Delsarte–Yudin bounds for 240 particles on the sphere S³ with the Riesz repulsion 1/r⁴

N = 240 classical particles lie on the unit sphere in ℝ⁴, and r is the chord between two. The energy E sums 1/r⁴ over all 28680 pairs, and E₀ is its minimum.

Bounds are rounded outwards (lower ones down, upper ones up). Gaps come from the printed bounds, and shares of the gap are rounded so that they add up.

With t = x·y = 1 − r²/2, a pair has f(t) = 1/(2 − 2t)². The zonal polynomials of S³ are P₁ = t, P₂ = (4t² − 1)/3, P₃ = 2t³ − t, P₄ = (16t⁴ − 12t² + 1)/5, P₅ = (16t⁵ − 16t³ + 3t)/3, P₆ = (64t⁶ − 80t⁴ + 24t² − 1)/7, … By the addition theorem, each structure factor S_k = 1 + (1/120) Σ_pairs P_k(t) is a sum of squares. For h = Σ c_k P_k,
E = 28800 c₀ − 120 h(1) + Σ_pairs (f − h) + 120 Σ_(k≥1) c_k S_k,
so E₀ ≥ 28800 c₀ − 120 h(1) if h ≤ f and c₁, c₂, … ≥ 0.

Where should h touch f? The uniform moments are ⟨t^j⟩ = 0, 1/4, 0, 1/8, 0, 5/64, 0, 7/128, 0, … If S₁ to S_m vanished, a particle's 239 partners would have Σ t^j = 240⟨t^j⟩ − 1 = −1, 59, −1, 29, −1, 71/4, −1, 97/8, −1, … up to j = m. Rule m, the Gauss or Radau quadrature for these sums, puts w partners at each root t of a polynomial. As f's derivatives are nonnegative, its Hermite interpolant there is an h ≤ f. Each has c_k ≥ 0, and proves E₀ ≥ 120 Σ w f. The last column is the rule's own 1 + Σ w P_(m+1)(t), which no real configuration can make negative. The table skips some m, and its entries are calculated from the unrounded t and w.
m | polynomial | t (w) | f(t) | lower bound | S_(m+1)
1 | 239t + 1 | −0.004 (239) | 0.2479 | 7110 | −79
2 | (t + 1)(119t − 29) | −1 (47.64), 0.244 (191.36) | 0.06250, 0.4371 | 10393 | −88
3 | 235t² + 3t − 58 | −0.503 (118.97), 0.490 (120.03) | 0.1106, 0.9629 | 15448 | −46
4 | (t + 1)(174t² − 55t − 29) | −1 (16.95), −0.280 (132.89), 0.596 (89.16) | 0.06250, 0.1527, 1.530 | 18934 | −51
5 | 226t³ + 6t² − 111t − 1 | −0.710 (59.23), −0.009 (118.93), 0.692 (60.84) | 0.08552, 0.2456, 2.639 | 23378 | −32
7 | 168t⁴ + 8t³ − 123t² − 3t + 10 | −0.811 (32.57), −0.318 (85.51), 0.293 (86.28), 0.788 (34.63) | 0.07619, 0.1440, 0.5002, 5.580 | 30145 | −23
10 | (t + 1)(2040t⁵ − 640t⁴ − 1700t³ + 384t² + 255t − 24) | −1 (2.55), −0.774 (30.72), −0.384 (63.19), 0.087 (72.47), 0.532 (51.34), 0.853 (18.73) | 0.06250, 0.07940, 0.1305, 0.3000, 1.142, 11.53 | 36866 | −18
13 | 400t⁷ + 112t⁶ − 552t⁵ − 120t⁴ + 210t³ + 30t² − 19t − 1 | −0.928 (8.09), −0.723 (27.77), −0.415 (47.94), −0.050 (57.4), 0.319 (51.21), 0.641 (33.26), 0.876 (13.33) | 0.06725, 0.08422, 0.1248, 0.2267, 0.5394, 1.944, 16.14 | 39523 | −5.8
14 | (t + 1)(128t⁷ − 168t⁵ + 60t³ − 5t) | −1 (1), −0.877 (12.99), …, 0.346 (47.6), 0.651 (31.41), 0.877 (12.99) | 0.06250, 0.07097, …, 0.5850, 2.051, 16.50 | 39662 | 0
The rule for m = 15 is the same. Rule 14 has S₁₆ = 18, S₁₇ = 0, S₁₈ = −8.7, S₁₉ = 0, S₂₀ = 1.6.

For an explicit h of degree 5, round the nodes to −0.7, −0.7, 0, 0, 0.7, 0.7 (doubled where h is tangent). Calculated unrounded and shown to 5 decimals, f's divided differences are
order 0: 0.08651, 0.08651, 0.25, 0.25, 2.77778, 2.77778
order 1: 0.10177, 0.23356, 0.5, 3.61111, 18.51852
order 2: 0.18828, 0.38062, 4.44444, 21.2963
order 3: 0.27478, 2.90273, 24.07407
order 4: 1.87711, 15.12239
order 5: 9.46092
h = 0.08651 + 0.10177(t + 0.7) + 0.18828(t + 0.7)² + 0.27478(t + 0.7)²t + 1.87711(t + 0.7)²t² + 9.46092(t + 0.7)²t²(t − 0.7)
= 0.25 + 0.5t − 1.75234t² − 1.73312t³ + 8.49975t⁴ + 9.46092t⁵
= 0.87438 + 2.58998 P₁ + 3.46685 P₂ + 3.8639 P₃ + 2.65617 P₄ + 1.77392 P₅.
Here f − h = (t + 0.7)²t²(t − 0.7)² f⁽⁶⁾(ξ)/720 ≥ 0, h(1) = 15.2252 and E₀ ≥ 23355.

Rule 14 violates S₁₈ ≥ 0. Linear programs go further, with h ≤ f proved in interval arithmetic.
degree | k > 14 held at S_k ≈ 0 | nearest shells t (w) with w ≥ 0.01, uncertified | lower bound | next S_k ≤ −0.002 (k ≤ 38) | seconds
18 | 18 | 0.359 (45.11), 0.654 (30.73), 0.877 (12.9) | 39692 | S₁₉ = −6.4 | 0.1
19 | 17, 18, 19 | 0.372 (41.88), 0.656 (30.13), 0.877 (12.84) | 39712 | S₂₀ = −9.0 | 0.1
20 | 17, 18, 19, 20 | 0.406 (32.77), 0.661 (28.81), 0.878 (12.72) | 39746 | S₂₁ = −7.8 | 0.1
21 | 17, 18, 19, 20, 21 | 0.454 (23.11), 0.667 (27), 0.878 (12.61) | 39777 | S₂₂ = −7.0 | 0.1
38 | 17, 18, 19, 20, 21, 22, 23, 24, 28, 29, 33, 34, 35, 36, 37 | 0.558 (16.87), 0.685 (20.33), 0.879 (12.38) | 39829 | – | 0.3

The best of 437 numerical descents has, numerically, 123 kinds of site, with t from −0.99 to 0.904. Its verified energy gives 39829 ≤ E₀ ≤ 40201. Relative to the upper bound, the gap is 82% at degree 1, 74% at 2, 62% at 3, 53% at 4, 42% at 5, 25% at 7, 8.3% at 10, 1.7% at 13, 1.3% at 14, 1.3% at 18, 1.2% at 19, 1.1% at 20, 1.1% at 21 and 0.93% at 38.

Of the remaining gap of 372, Σ (f − h) supplies 49.3% (all shares are uncertified, and from unrounded values). Here the trial's pairs are assigned to the relaxed optimum's nearest shell in t, for the first 7 of 16:
r | partners, relaxed | partners, trial | share of gap
0.492 | 12.4 | 12.53 | 42.5%
0.794 | 20.3 | 19.91 | 6.2%
0.940 | 16.9 | 17.81 | 0.3%
1.140 | 27.7 | 20.86 | under 0.1%
1.197 | 12.6 | 20.44 | under 0.1%
1.326 | 19.8 | 18.73 | under 0.1%
1.441 | 25.5 | 23.33 | under 0.1%
The S_k supply 50.7%, with 20.9% from those that the next table leaves out. Forbidding P_k at degree 38 adds the last column to the relative gap. A 0 means zero within the solvers' tolerance.
k | c_k | relaxed S_k | trial S_k | share of gap | loss
1 | 6.35 | 0 | 2.2×10⁻⁵ | under 0.1% | 91%
2 | 11.2 | 0 | 0.00012 | under 0.1% | 77%
12 | 2.50 | 0 | 0.061 | 5.0% | 3.1%
13 | 1.10 | 0 | 0.22 | 7.7% | 1.2%
14 | 0.306 | 0 | 0.98 | 9.6% | 0.051%
15 | 0 | 6.3 | 5.9 | 0% | 0
16 | 0 | 5.5 | 3.0 | 0% | 0
17 | 0.136 | 0 | 0.52 | 2.3% | 0.12%
18 | 0.279 | 0 | 0.58 | 5.2% | 0.30%

No slack term can exceed the gap, so a ground state has every r ≥ 0.21 (by interval bounds on the last f − h; the trial's least is 0.437) and S₁ ≤ 372/(120c₁) ≤ 0.49, or |Σx| ≤ 11.